Two-sided bounds on the ionization energies of propionitrile

Propionitrile, C₃H₅N, has the SMILES CCC#N, whose order numbers its heavy atoms. The conformer taken has these (x, y, z) in Å and their images under x → −x: C1 (0, 0.54, 0.88), C2 (0, −0.61, −0.14), C3 (0, −0.14, −1.53), N4 (0, 0.25, −2.62), H on C1 (−0.89, 1.17, 0.76), H on C1 (0, 0.13, 1.89), H on C2 (−0.88, −1.25, 0). Ĥ is the Coulomb Hamiltonian of 8 electrons (22 more are frozen) in 7 orbitals: 2a″² 11a′² 12a′² 3a″² of Hartree–Fock (RHF) in cc-pVDZ, and the span of their 3 most occupied MP2 natural virtuals. Its rounded integrals define a finite-basis problem, not the continuum one. Energies are in eV, with totals counted from E(RHF) = −170.975 Eh. The Fock levels are 2a″ −14.68 (46% on H), 11a′ −14.61 (44% on N4), 12a′ −12.31 (50% on N4), 3a″ −12.30 (50% on N4), 4a″ 9.75 (52% on C3), 13a′ 9.78 (51% on C3) and 14a′ 27.79. Percentages are uncertified weights of orbitals on atoms (all H together) and, below, of vectors in excitations i → a of the RHF determinant (only the largest are listed).

ψ is the lowest of 254 ¹A′ states (in Cs). Bound the vertical ionization energies I₁ ≤ I₂ ≤ …, counted within each symmetry, to ²A″ and ²A′ states of C₃H₅N⁺ in the same orbitals, with trial spaces of up to n + 1 holes and n particles (1h, 2h1p, …) and sharp floors under higher levels. Bounds are rounded outwards. Widths are taken from the printed bounds; other table entries, intermediate steps and diagnostics use unrounded values.

As exceptions, the intervals for I + ε and comparisons between bounds come from the printed numbers. In the tables, the Ritz value θ₁ is an upper bound, and so is rounded up.

A converged Temple bound fixes ψ's energy at −2.1220. Counted from there, Ritz values θ_j are upper bounds on I_j. Let W be the Gram matrix of their residuals, with W₁₁ = σ₁². Let β_m be level m + 1, rounded down after an untimed diagonalization and proved by a Cholesky factorization, so that I_(m+1) ≥ β_m. If θ_m < β_m, the eigenvalues of the m×m matrix θ_j δ_jk − W_jk/√((β_m − θ_j)(β_m − θ_k)) are lower bounds on I₁ to I_m (Lehmann; Temple for m = 1).

²A″ has 392 states, beginning with 95% 3a″ hole, 94% 2a″ hole, 62% 12a′ 3a″ → 13a′ and 53% 12a′ 3a″ → 13a′, and β₁ = 14.65, β₂ = 21.75 and β₃ = 22.68. The bare 3a″ hole has θ = 12.299 + 2.122, and 12% of its variance is from 2h1p terms; its largest part is 24% 12a′ 3a″² → 4a″ 13a′. At 3h2p, θ₁ = 12.743, θ₂ = 14.762, W₁₁ = 3.683, W₂₂ = 8.040 and |W₁₂| = 1.826. Temple gives I₁ ≥ 12.743 − 3.683/(14.65 − 12.743) ≈ 10.81. For m = 2 the diagonal is 12.743 − 3.683/9.007 = 12.33 and 14.762 − 8.040/6.988 = 13.61, and the coupling 1.826/√(9.007×6.988) = 0.230, so I₁ ≥ 12.29 and I₂ ≥ 13.65.
space | size | ms | θ₁ | σ₁ | I₁ ≥ (m = 1) | I₁ ≥ (m = 2) | I₁ ≥ (m = 3) | I₂ without β₁
1h | 2 | 0.6 | 14.43 | 8.22 | −282 | −3.37 | – | [5.56, 16.80]
2h1p | 26 | 0.5 | 14.04 | 7.40 | −75.47 | −1.26 | −6.70 | [7.29, 16.63]
3h2p | 122 | 1 | 12.75 | 1.92 | 10.81 | 12.29 | 3.63 | [13.65, 14.77]
4h3p | 270 | 4 | 12.72 | 1.49 | 11.56 | 12.45 | 12.47 | [14.08, 14.73]
5h4p | 366 | 7 | 12.6867 | 0.171 | 12.6718 | 12.6834 | 12.6837 | [14.631, 14.658]
6h5p | 390 | 7 | 12.6865 | 0.0551 | 12.6849 | 12.6861 | 12.6861 | [14.6528, 14.6556]
At 5h4p, m = 3 is 5.0 times as tight as Temple. At 3h2p, m = 3 is 4.7 times looser than Temple.

²A′ has 392 states, beginning with 95% 12a′ hole, 94% 11a′ hole, 67% 12a′ 3a″ → 4a″ and 44% 12a′ 3a″ → 4a″, and β₁ = 14.47, β₂ = 21.78 and β₃ = 22.68. The bare 12a′ hole has θ = 12.315 + 2.122, and 10% of its variance is from 2h1p terms; its largest part is 25% 12a′² 3a″ → 4a″ 13a′. At 3h2p, Temple gives I₁ ≥ 12.804 − 1.702²/(14.47 − 12.804) ≈ 11.06.
space | size | ms | θ₁ | σ₁ | I₁ ≥ (m = 1) | I₁ ≥ (m = 2) | I₁ ≥ (m = 3) | I₂ without β₁
1h | 2 | 0.5 | 14.44 | 8.08 | −1956 | −0.75 | – | [5.54, 16.74]
2h1p | 26 | 0.6 | 14.13 | 7.45 | −149 | 2.06 | −2.79 | [6.88, 16.42]
3h2p | 122 | 1 | 12.81 | 1.70 | 11.06 | 12.48 | 4.72 | [13.72, 14.59]
4h3p | 270 | 4 | 12.79 | 1.37 | 11.67 | 12.57 | 12.59 | [13.99, 14.56]
5h4p | 366 | 7 | 12.7579 | 0.0513 | 12.7563 | 12.7575 | 12.7576 | [14.4762, 14.4780]
At 2h1p, m = 2 is 14 times as tight as Temple. At 3h2p, m = 3 is 4.6 times looser than Temple.

The best bounds, including those from β, compare with Koopmans' theorem (ε is the Fock level, as rounded) as follows, for the distinct tabulated levels enclosed to within 2 eV:
state | largest part | I | width/I | Koopmans' −ε | I + ε
1 ²A″ | 95% 3a″ hole | [12.6861, 12.6865] | 0.0032% | 12.30 | [0.3861, 0.3865]
1 ²A′ | 95% 12a′ hole | [12.7576, 12.7579] | 0.0024% | 12.31 | [0.4476, 0.4479]
2 ²A′ | 94% 11a′ hole | [14.4762, 14.4780] | 0.012% | 14.61 | [−0.1338, −0.1320]
2 ²A″ | 94% 2a″ hole | [14.6528, 14.6556] | 0.019% | 14.68 | [−0.0272, −0.0244]